Spin-3/2 Ising model on the stuffed kagome lattice, with J₁, J₁′, h and D

The infinite stuffed kagome lattice consists of the integer points (x, y), of type A where x and y are both even and B elsewhere, with metric R² = x² + xy + y². Each site has a doubled spin S = ±1 or ±3, and H = Σ J SᵢSⱼ + Σ D Sᵢ² − Σ h Sᵢ, counting each pair once, with couplings labelled by symmetry class.

class | R² | example | pairs per site
1 | 1 | (0,0) to (1,0), A–B | 3/2
1′ | 1 | (1,0) to (0,1), B–B | 3/2

Bound the ground-state energy per site, E₀, for (J₁, J₁′, h, D) = (3, 2, 1, −1), (−1, 1, 1, 1), (−5, 5, 6, 3) and (10, 5, 1, 3).

With spatial averages M = ⟨S⟩, Q = ⟨S²⟩ and C = ⟨SᵢSⱼ⟩, the energy per site is E = (3/2)J₁C₁ + (3/2)J₁′C₁′ − (1/4)hM_A − (3/4)hM_B + (1/4)DQ_A + (3/4)DQ_B. An inequality that holds in every state of a small cluster can be averaged over all the cluster's symmetry images. That makes it a linear constraint on these moments in any configuration, periodic or not. Below, a, b, c, … are the values on a cluster's sites, in order, and brackets give the classes of their pairs. Each step adds a constraint that the last optimum violates, and minimizes E again. The steps were picked from a wider search, with the final certificate known.

For (3, 2, 1, −1), E = −(1/4)M_A − (3/4)M_B − (1/4)Q_A − (3/4)Q_B + (9/2)C₁ + 3C₁′. Term by term, E ≥ −159/2 at the moments (M_A, M_B, Q_A, Q_B, C₁, C₁′) = (3, 3, 9, 9, −9, −9).
On the pair a (1,0), b (0,1) [types BB; in class 1′], ⟨(a+b−1)²⟩ = 1 − 4M_B + 2Q_B + 2C₁′ ≥ 1, as the sum is odd, so L₁ = −2M_B + Q_B + C₁′ ≥ 0. It was −6 at the last optimum; now linear programming gives E ≥ −309/4 at (3, 0, 9, 9, −9, −9).
On (0,0), (1,0) [types AB; in class 1], (a+b−1)² ≥ 1 gives L₂ = −2M_A − 2M_B + Q_A + Q_B + 2C₁ ≥ 0. It was −6; now E ≥ −153/2 at (0, 0, 9, 9, −9, −9).
On the equilateral triangle a (0,0), b (1,0), c (0,1) [types ABB; ab, ac in class 1; bc in 1′], ab + ac + bc ≥ −9 in all 4³ states, so L₃ = 9 + 2C₁ + C₁′ ≥ 0. It was −18; now E ≥ −147/4 at (3, 0, 9, 9, 0, −9).
On (1,0), (0,1), (1,1) [types BBB; all pairs in class 1′], ab + ac + bc ≥ −9 in all 4³ states, so L₄ = 3 + C₁′ ≥ 0. It was −6; now E ≥ −69/2 at (3, 3, 9, 9, −3, −3).
On the sites of L₁, −3a − 3b + ab ≥ −9 in all 4² states, so L₅ = 9 − 6M_B + C₁′ ≥ 0. It was −12; now E ≥ −33 at (3, 1, 9, 9, −3, −3).
On the sites of L₂, −3a − 3b + ab ≥ −9 in all 4² states, so L₆ = 9 − 3M_A − 3M_B + C₁ ≥ 0. It was −6; now E ≥ −65/2 at (1, 1, 9, 9, −3, −3).
The certificate is E + 65/2 = (53/24)L₃ + (17/24)L₄ + (1/12)L₅ + (1/12)L₆ + (1/4)(9 − Q_A) + (3/4)(9 − Q_B), in which no term is negative. From above, a search of periodic cells suggests S = −3 where x − y ≡ 0 mod 3; otherwise S = +3 (12-site √3×√3 cell). Per cell SᵢSⱼ sums to −54 over 18 and −54 over 18 pairs, which matches the optimum, so E₀ = −65/2.
Relative to the ordering energy (a uniformly random configuration’s energy minus this one’s), −5 + 65/2 = 55/2, the gap went 171%, 163%, 160%, 15%, 7.3%, 1.8%, 0, and dropping one constraint reopens it to 96% (L₃), 15% (L₄), 3.6% (L₅) or 1.8% (L₆). For general couplings the multipliers are (18J₁ − h)/24 on L₃, (36J₁′ − 18J₁ − h)/24 on L₄, h/12 on L₅, h/12 on L₆, −D/4 on (9 − Q_A) and −3D/4 on (9 − Q_B). Varying D alone, the proof holds for D ≤ 0.

For (−1, 1, 1, 1), E = −(1/4)M_A − (3/4)M_B + (1/4)Q_A + (3/4)Q_B − (3/2)C₁ + (3/2)C₁′. With L₁ to L₆, E ≥ −17 at (3, −1, 1, 1, 9, −3).
On (0,0) [type A], (a−2)² ≥ 1 gives L₇ = 3 − 4M_A + Q_A ≥ 0. It was −8; now E ≥ −33/2 at (1, −1, 1, 1, 9, −3).
On the sites of L₃, (b+c−a)² ≥ 1 gives L₈ = −1 + Q_A + 2Q_B − 4C₁ + 2C₁′ ≥ 0. It was −40; now E ≥ −9/2 at (3, 1, 9, 5, 3, −3).
On the sites of L₄, (a+b+c−2)² ≥ 1 gives L₉ = 1 − 4M_B + Q_B + 2C₁′ ≥ 0. It was −4, but (3, 1, 9, 9, 5, −3) still reaches −9/2.
On the sites of L₃, −ab − ac + bc ≥ −9 in all 4³ states, so L₁₀ = 9 − 2C₁ + C₁′ ≥ 0. It was −4; now E ≥ −15/4 at (3, 0, 9, 5, 3, −3).
On a (0,0), b (1,0), c (2,0), d (0,1), e (1,1) [types ABABB], add these lines, whose means follow the arrows:
  −4(a + c) → −8M_A
  −6(d + e) → −12M_B
  a² + c² → 2Q_A
  3(b² + d² + e²) → 9Q_B
  −4(ab + ad + bc + ce) → −16C₁
  8(bd + be) + 6de → 22C₁′
Over 4⁵ states the least sum is −51, so L₁₁ = 51 − 8M_A − 12M_B + 2Q_A + 9Q_B − 16C₁ + 22C₁′ ≥ 0. It was −24; now E ≥ −3 at (1, 1, 1, 9, 3, −3).
The certificate is E + 3 = (1/8)L₄ + (3/16)L₈ + (3/32)L₉ + (1/8)L₁₀ + (1/32)L₁₁. Take S = −3 at (0,0), (1,0), (2,1), (1,3); S = +3 at (3,0), (1,1), (0,2), (0,3); otherwise S = +1, with periods (2,2), (−2,4) (12-site √3×√3 cell). Per cell SᵢSⱼ sums to 54 over 18 and −54 over 18 pairs, and the moments are (1/3, 1/3, 19/3, 19/3, 3, −3), so E₀ = −3.
Relative to the ordering energy, 5 + 3 = 8, the gap went 175%, 169%, 19%, 19%, 9.4%, 0, and dropping one constraint reopens it to 6.3% (L₄), 34% (L₈), 4.7% (L₉), 6.3% (L₁₀) or 9.4% (L₁₁). The simpler choice of S = −3 at (0,1); otherwise S = +3, with periods (2,0), (0,2) (4-site cell) has moments (3, 1, 9, 9, 3, −3), so the certificate's nonzero term is L₈ = 8, and it lies (3/16)·8 = 3/2 above the lower bound.

For (−5, 5, 6, 3), E = −(3/2)M_A − (9/2)M_B + (3/4)Q_A + (9/4)Q_B − (15/2)C₁ + (15/2)C₁′. With L₁ to L₁₁, E ≥ −30 at (1, 1, 1, 9, 3, −3).
On the sites of L₃, (2a−b−c−1)² ≥ 1 gives L₁₂ = −2M_A + 2M_B + 2Q_A + Q_B − 4C₁ + C₁′ ≥ 0. It was −4; now E ≥ −29 at (5/3, 1, 11/3, 9, 3, −3).
The certificate is E + 29 = (1/2)L₄ + (7/8)L₉ + (9/4)L₁₀ + (1/8)L₁₁ + (1/4)L₁₂. Take S = +1 at (0,0), (0,2); S = −3 at (0,1), (3,1), (1,2); otherwise S = +3, with periods (2,2), (−2,4) (12-site √3×√3 cell). Per cell SᵢSⱼ sums to 54 over 18 and −54 over 18 pairs, which matches the optimum, so E₀ = −29.
Relative to the ordering energy, 15 + 29 = 44, the gap went 2.3%, 0, and dropping one constraint reopens it to 2.3% (L₄), 1.9% (L₉), 16% (L₁₀), 5.7% (L₁₁) or 2.3% (L₁₂). For general couplings the multipliers are (18J₁ + 36J₁′ − 5h − 16D)/24 on L₄, (h − 2D)/8 on L₇, (11h − 8D)/48 on L₉, (h − 3J₁ − 4D)/4 on L₁₀, (4D − h)/48 on L₁₁ and (4D − h)/24 on L₁₂. Varying h alone, the proof holds for 6 ≤ h ≤ 42/5.

For (10, 5, 1, 3), E = −(1/4)M_A − (3/4)M_B + (3/4)Q_A + (9/4)Q_B + 15C₁ + (15/2)C₁′. With L₁ to L₁₂, E ≥ −255/4 at (−3, 0, 1, 1, −4, −1).
On the sites of L₃, (a+b+c)² ≥ 1 gives L₁₃ = −1 + Q_A + 2Q_B + 4C₁ + 2C₁′ ≥ 0. It was −16; now E ≥ −203/4 at (−1, 2, 9, 5, −6, 3).
On the sites of L₃, (a+b+c−2)² ≥ 1 gives L₁₄ = 3 − 4M_A − 8M_B + Q_A + 2Q_B + 4C₁ + 2C₁′ ≥ 0. It was −8; now E ≥ −201/4 at (−3, 2, 9, 5, −8, 7).
On a (0,0), b (1,0), c (2,0), d (0,1), e (1,1), f (0,2) [types ABABBA], add:
  b² + d² + e² → 3Q_B
  2(ab + ad + bc + ce + df + ef) → 12C₁
  2(bd + be + de) → 6C₁′
Over 4⁶ states the least sum is −35, so L₁₅ = 35 + 3Q_B + 12C₁ + 6C₁′ ≥ 0. It was −4; now E ≥ −197/4 at (−3, 2, 19/3, 19/3, −22/3, 17/3).
On the sites of L₁₅, add:
  −4(b + d + e) → −12M_B
  3(a² + c² + f²) → 9Q_A
  4(b² + d² + e²) → 12Q_B
  6(ab + ad + bc + ce + df + ef) → 36C₁
  6(bd + be + de) → 18C₁′
Over 4⁶ states the least sum is −33, so L₁₆ = 11 − 4M_B + 3Q_A + 4Q_B + 12C₁ + 6C₁′ ≥ 0. It was −20/3; now E ≥ −293/6 at (1/3, 1/3, 19/3, 19/3, −17/3, 7/3).
The certificate is E + 293/6 = (17/4)L₃ + (1/2)L₁₃ + (1/16)L₁₄ + (7/24)L₁₅ + (1/16)L₁₆. Take S = −3 where x − y ≡ 0 mod 3; S = +3 for 1; otherwise S = +1 (12-site √3×√3 cell). Per cell SᵢSⱼ sums to −54 over 18 and −54 over 18 pairs, and the moments are (1/3, 1/3, 19/3, 19/3, −3, −3), so E₀ = −293/6.
Relative to the ordering energy, 15 + 293/6 = 383/6, the gap went 23%, 3.0%, 2.2%, 0.65%, 0, and dropping one constraint reopens it to 8.4% (L₃), 1.7% (L₁₃), 0.52% (L₁₄), 1.8% (L₁₅) or 0.65% (L₁₆). The simpler choice of S = −3 at (0,0); S = +1 at (1,1); otherwise S = +3, with periods (2,0), (0,2) (4-site cell) has moments (−3, 7/3, 9, 19/3, −7, 5), so the certificate's nonzero term is L₁₃ = 8/3, and it lies (1/2)·(8/3) = 4/3 above the lower bound.

The searches whose results were kept took 0.7 s.